Second-order bounds on the C2–C3 spin correlation in [CH₂CHCHCHCHCHCH₂]⁻

C₇H₉⁻ is the planar all-trans zigzag CH₂–CH–CH–CH–CH–CH–CH₂, numbered 1 to 7 in that order. Its chain bonds lie in the yz plane at ±30° to +y, with the even atoms towards +z, and all its angles are 120°. Its bonds, and their symmetric copies, are C1–C2 = 1.38, C2–C3 = 1.43, C3–C4 = 1.41 and C–H = 1.09 Å. Ĥ is the Coulomb Hamiltonian of 8 π electrons (44 more are frozen) in 7 orbitals: π₁² π₂² π₃² π₄² of Hartree–Fock (RHF) in cc-pVDZ, and the 3 virtual π combinations closest to the STO-3G space. Its rounded integrals define a finite-basis problem, not the continuum one. Energies are in Eh, with totals counted from E(RHF) = −270.234 Eh. The Fock levels are π₁ −0.287 (23% on C4), π₂ −0.238 (23% each on C2 and C6), π₃ −0.152 (24% each on C1 and C7), π₄ −0.023 (30% each on C3 and C5), π₅ 0.383 (30% on C4), π₆ 0.509 (27% each on C2 and C6) and π₇ 0.594 (26% on C4). Percentages are uncertified weights of orbitals on atoms and, below, of vectors in excitations i → a of the RHF determinant (only the largest are listed).

ψ is the lowest of 254 ¹A₁ states (in C₂v), and A is the C2–C3 spin correlation, the scalar product of the π spins on the two atoms, averaged over its C₂v images. Operators are projected on these states. Atomic orbitals are the valence STO-3G functions, projected on the active orbitals and Löwdin-orthogonalized. Enclose ⟨A⟩ in ψ with a width quadratic in the error of the trial states φ: the normalized Møller–Plesset wavefunctions through a given order. A sharp floor under the second level may be used. Bounds are rounded outwards. Widths are taken from the printed bounds; other table entries, intermediate steps and diagnostics use unrounded values.

As exceptions, shares of the width and ratios quoted in the text come from the printed numbers. The bound s on the sine of φ's angle to ψ is rounded up.

On the ¹A₁ states, verified factorizations give A₋ = −0.75 ≤ A ≤ A₊ = 0.25. The second ¹A₁ level (36% π₄ → π₆), rounded down, is β = 0.227. A verified Cholesky factorization of Ĥ − β plus a rank-one term proves that only ψ lies below it (this step needs the whole matrix, and is not timed below). Let E and a be the means in φ, r = (Ĥ − E)φ, σ = ‖r‖ and f = (A − a)φ. By Temple and Eckart, the sine of φ's angle to ψ is at most s = σ/√(σ² + (β − E)²).

For x ⊥ φ, subtracting [Ĥ, |x⟩⟨φ| − |φ⟩⟨x|] from A leaves ⟨A⟩ unchanged since ψ is an eigenstate (the hypervirial theorem). In φ, the mean becomes a′ = a − 2⟨r, x⟩ and the spread ρ = ‖f − Kx‖, where K is Ĥ − E projected off φ. Splitting ψ along and across φ then puts ⟨A⟩ between a′ ∓ 2sρ + s²(A∓ − a′ ∓ 2σ‖x‖), and solving Kx ≈ f removes the term linear in s.

Order 4 has E = −0.0592 and σ = 0.01114, so s = 0.01114/√(0.01114² + 0.2862²) < 0.0390. It has a = −0.11684, ‖f‖ = 0.2318 and ⟨r, f⟩ = 0.000644. On f, K has mean 0.57686 and root mean square 0.64420, so the best multiple is x = (0.57686/0.64420²) f = 1.39 f, with ρ = 0.2318×√(1 − (0.57686/0.64420)²) ≈ 0.103. With x minimizing ρ among m vectors f, Kf, …:
m | ms | ρ | ‖x‖ | a′ | 2sρ | lower | upper
0 | – | 0.232 | 0 | −0.11684 | 0.0180 | −0.136 | −0.098
1 | 2 | 0.103 | 0.322 | −0.11863 | 0.00803 | −0.128 | −0.110
2 | 8 | 0.0413 | 0.486 | −0.11890 | 0.00322 | −0.1231 | −0.1151
4 | 13 | 0.0108 | 0.538 | −0.11889 | 0.000839 | −0.1208 | −0.1174
8 | 19 | 0.000876 | 0.546 | −0.11894 | 6.81×10⁻⁵ | −0.1200 | −0.1182
16 | 28 | 4.20×10⁻⁶ | 0.547 | −0.11895 | 3.27×10⁻⁷ | −0.1200 | −0.1183

At m = 8 the bounds are −0.11894 − 6.81×10⁻⁵ − 0.00151×(0.631 + 0.012) and −0.11894 + 6.81×10⁻⁵ + 0.00151×(0.369 + 0.012). The two terms in ρ are then 7.6% of the width, against 95% at m = 0. The last x is 27% π₄ → π₆, 13% π₁ → π₅ and 12% π₃ → π₇, and its largest contributions to a′ − a are −0.00032 (π₂ π₄ → π₅²), −0.00032 (π₁ π₂ → π₆ π₇) and −0.00013 (π₃ π₄ → π₅ π₆).

Diagonalization gives −0.1189758, from which these errors are counted. Each row uses the first m within 15% of its best width, and the last column divides its width by 0.0240, the distance from RHF's −0.0950 to the uncertified true −0.1190 (A₋ or A₊ marks a bound no better than that):
φ | dimension | σ | s | error of a | of the last a′ | width at m = 0 | m used | lower | upper | relative width
RHF | 1 | 0.219 | 0.694 | 0.024 | 0.00066 | 0.95 | 4 | −0.56 | 0.20 | 32
order 1 | 49 | 0.0885 | 0.306 | 0.011 | 0.0010 | 0.37 | 4 | −0.20 | −0.06 | 5.8
order 2 | 218 | 0.0433 | 0.151 | 0.0062 | 0.00037 | 0.17 | 8 | −0.135 | −0.108 | 1.1
order 3 | 254 | 0.0220 | 0.0769 | 0.0037 | 0.00011 | 0.078 | 8 | −0.1229 | −0.1163 | 0.28
order 4 | 254 | 0.0111 | 0.0390 | 0.0021 | 2.8×10⁻⁵ | 0.038 | 8 | −0.1200 | −0.1182 | 0.075
order 6 | 254 | 0.00267 | 0.00934 | 0.00069 | 1.8×10⁻⁶ | 0.0089 | 16 | −0.119030 | −0.118941 | 0.0037
order 8 | 254 | 0.000586 | 0.00205 | 0.00020 | 1.1×10⁻⁷ | 0.0020 | 16 | −0.1189784 | −0.1189741 | 0.00018

From order 1 to order 8, s falls 150-fold, the plain width 180-fold and the corrected one 33000-fold. The RHF value, −0.09504572, is first excluded by order 2, and order 8 proves that correlation in this space lowers ⟨A⟩ by 0.0239283 to 0.0239327. ⟨A⟩ is negative, as order 1 is the first to prove.

Changing C3–C4 from 1.41 Å, with new orbitals, order 8 gives:
C3–C4 | RHF | range | s | m | ρ | a′ | lower | upper
1.20 Å | −0.088 | [−0.75, 0.25] | 0.0015 | 16 | 2.8×10⁻⁶ | −0.1058662 | −0.1058677 | −0.1058654
1.60 Å | −0.102 | [−0.75, 0.25] | 0.0029 | 16 | 3.1×10⁻⁶ | −0.1327257 | −0.1327308 | −0.1327225
1.70 Å | −0.106 | [−0.75, 0.25] | 0.0035 | 16 | 3.2×10⁻⁶ | −0.139946 | −0.139954 | −0.139941

So ⟨A⟩ falls at each step from 1.20 Å to 1.70 Å.